Pairing of 6 active electrons in levels of a ring: quasi-spin bounds

Above three frozen levels, the model keeps three levels (m=±3, m=±4, m=±5) at ε = 0, 7, 16 (in model units), with room for Ω = 2, 2, 2 time-reversed pairs. All 6 electrons are paired (seniority 0). With p_j pairs in level j, and S₊ = Σ S_j₊ creating a pair in any state,
H = 14 p₂ + 32 p₃ − G S₊S₋, G = 15.
Bound the lowest energy E in this sector.

Bounds are rounded outwards (lower ones down, upper ones up), and the terms that go into them to the safe side. Gaps come from the printed numbers, unless stated otherwise.

The levels are quasi-spins 1, 1, 1, with S_j₊S_j₋ = p_j(Ω_j − p_j + 1). The Fermi sea p = (2, 1, 0) gives E ≤ 14 − 15·(2·1 + 1·2) = −46. The total quasi-spin is ≤ 3, so its Casimir gives S₊S₋ ≤ 3·4 = 12 and E ≥ 14 − 15·12 = −166. The state φ that attains 12 fills each level to 1/2, and has energy (1/2)·92 − 180 ≤ −134.0.

Pair vibrations (RPA). Close the lowest level, with two pairs and energy 0. Let b = S_j₋/√Ω_j above and S_j₊/√Ω_j below. Then b†b is at most the number of excitations and [b, b†] ≤ 1, so Bogoliubov's sum of squares for true bosons, if stable, still bounds H from below. Give the bosons the coupling 1.3, and bound the other 13.7 of G by the Casimir. The modes solve
2/z + 2/(14 − z) + 2/(32 − z) = 1/1.3.
At z = 9.78 the left side is at most 0.2045 + 0.4740 + 0.0901 < 1/1.3, so this chemical potential is stable, and the root below that is ≤ 4.03. Its shift from the closed level gives the zero-point energy, and the extra pair counts at the chemical potential, so E ≥ 0 + 9.78 − (4.03 − 0) − 13.7·12 ≥ −158.7.

Schur complement. The state φ draws 3 of 6 places without replacement, so its energy variance is (3·3/5)·[2440/6 − (92/6)²] ≤ 308.8. Orthogonal to φ the quasi-spin is ≤ 2, so S₊S₋ ≤ 2·3 and H ≥ 14 − 15·6 = −76. The lower root of (−134 − E)(−76 − E) = 308.8 gives E ≥ −138.91.

Barta. No off-diagonal element of H is positive, so E is at least the least local energy Hψ/ψ of any ψ > 0. With the amplitude Π x_j^p_j on each placement of the 3 pairs, Hψ/ψ = Σ 2ε_j p_j − G[3 + (Σ p_j/x_j)(Σ (Ω_j − p_j) x_j)]. For x = 1, 0.845, 0.705, the five lowest of the 7 fillings p and the highest are
(1, 2, 0): 28 − 15·(3 + 3.3669·2.41) ≥ −138.72
(2, 1, 0): 14 − 15·(3 + 3.18344·2.255) ≥ −138.68
(0, 2, 1): 60 − 15·(3 + 3.78531·2.705) ≥ −138.59
(0, 1, 2): 78 − 15·(3 + 4.02032·2.845) ≥ −138.57
(1, 1, 1): 46 − 15·(3 + 3.6019·2.55) ≥ −136.78
(2, 0, 1): 32 − 15·(3 + 3.4185·2.395) ≥ −135.81
So E ≥ −138.72.

Two-level pieces. Write H as a sum of two pieces, each with one step of the spectrum and a share of G, so that E is at least the sum of their minima. With q pairs above level k, a piece is tridiagonal in q, for two quasi-spins that Perron–Frobenius makes maximal.
k | piece | quasi-spins | q | lowest ≥
1 | 14 q − 6.6 S₊S₋ | 1, 2 | 1 to 3 | −53.17
2 | 18 q − 8.4 S₊S₋ | 2, 1 | 0 to 2 | −85.36
Piece 1 has diagonal (−25.6, −24.8, 2.4) and off-diagonal −6.6·(√12, √12). Shifted by 53.17, its pivots are 27.6, 9.41, 0.022 > 0.
Piece 2 has diagonal (−50.4, −49.2, −14.4) and off-diagonal −8.4·(√12, √12). Shifted by 85.36, its pivots are 35.0, 11.9, 0.047 > 0.
Summing both, E ≥ −138.53.

The projected BCS state (S₁₊ + 0.86 S₂₊ + 0.7 S₃₊)³|0⟩/3! has a squared norm of about 7.82, the t³ coefficient of (1 + t)² (1 + 0.7396 t)² (1 + 0.49 t)². It has ⟨p⟩ ≈ 1.20, 1.02, 0.778 and, from unrounded values, Σ 2ε_j⟨p_j⟩ ≤ 39.1961 and ⟨S₊S₋⟩ ≥ 11.773952, so E ≤ 39.1961 − 15·11.773952 ≤ −137.413. Barta's least and greatest local energies Hψ/ψ for a converged ψ > 0 (7 components, 10 ms) give −137.418 ≤ E ≤ −137.417, with ⟨p⟩ ≈ 1.20, 1.02, 0.780. That upper bound is a gain of 91.417 on the sea, of which this projected state misses 0.0044%.

The column G = 15 gives the gap from each lower bound above to −137.417, as a share of that gain. The other two use their own gains, and retuned, unrounded bounds.
method | G = 3.75 | G = 15 | G = 60 | time
Casimir | 185% | 31% | 6.9% | <1 ms
bosons | 115% | 23% | 5.3% | 40 ms
Schur | 99% | 1.6% | 0.018% | <1 ms
Barta | 22% | 1.4% | 0.073% | 10 ms
two-level pieces | 28% | 1.2% | 0.062% | 7 ms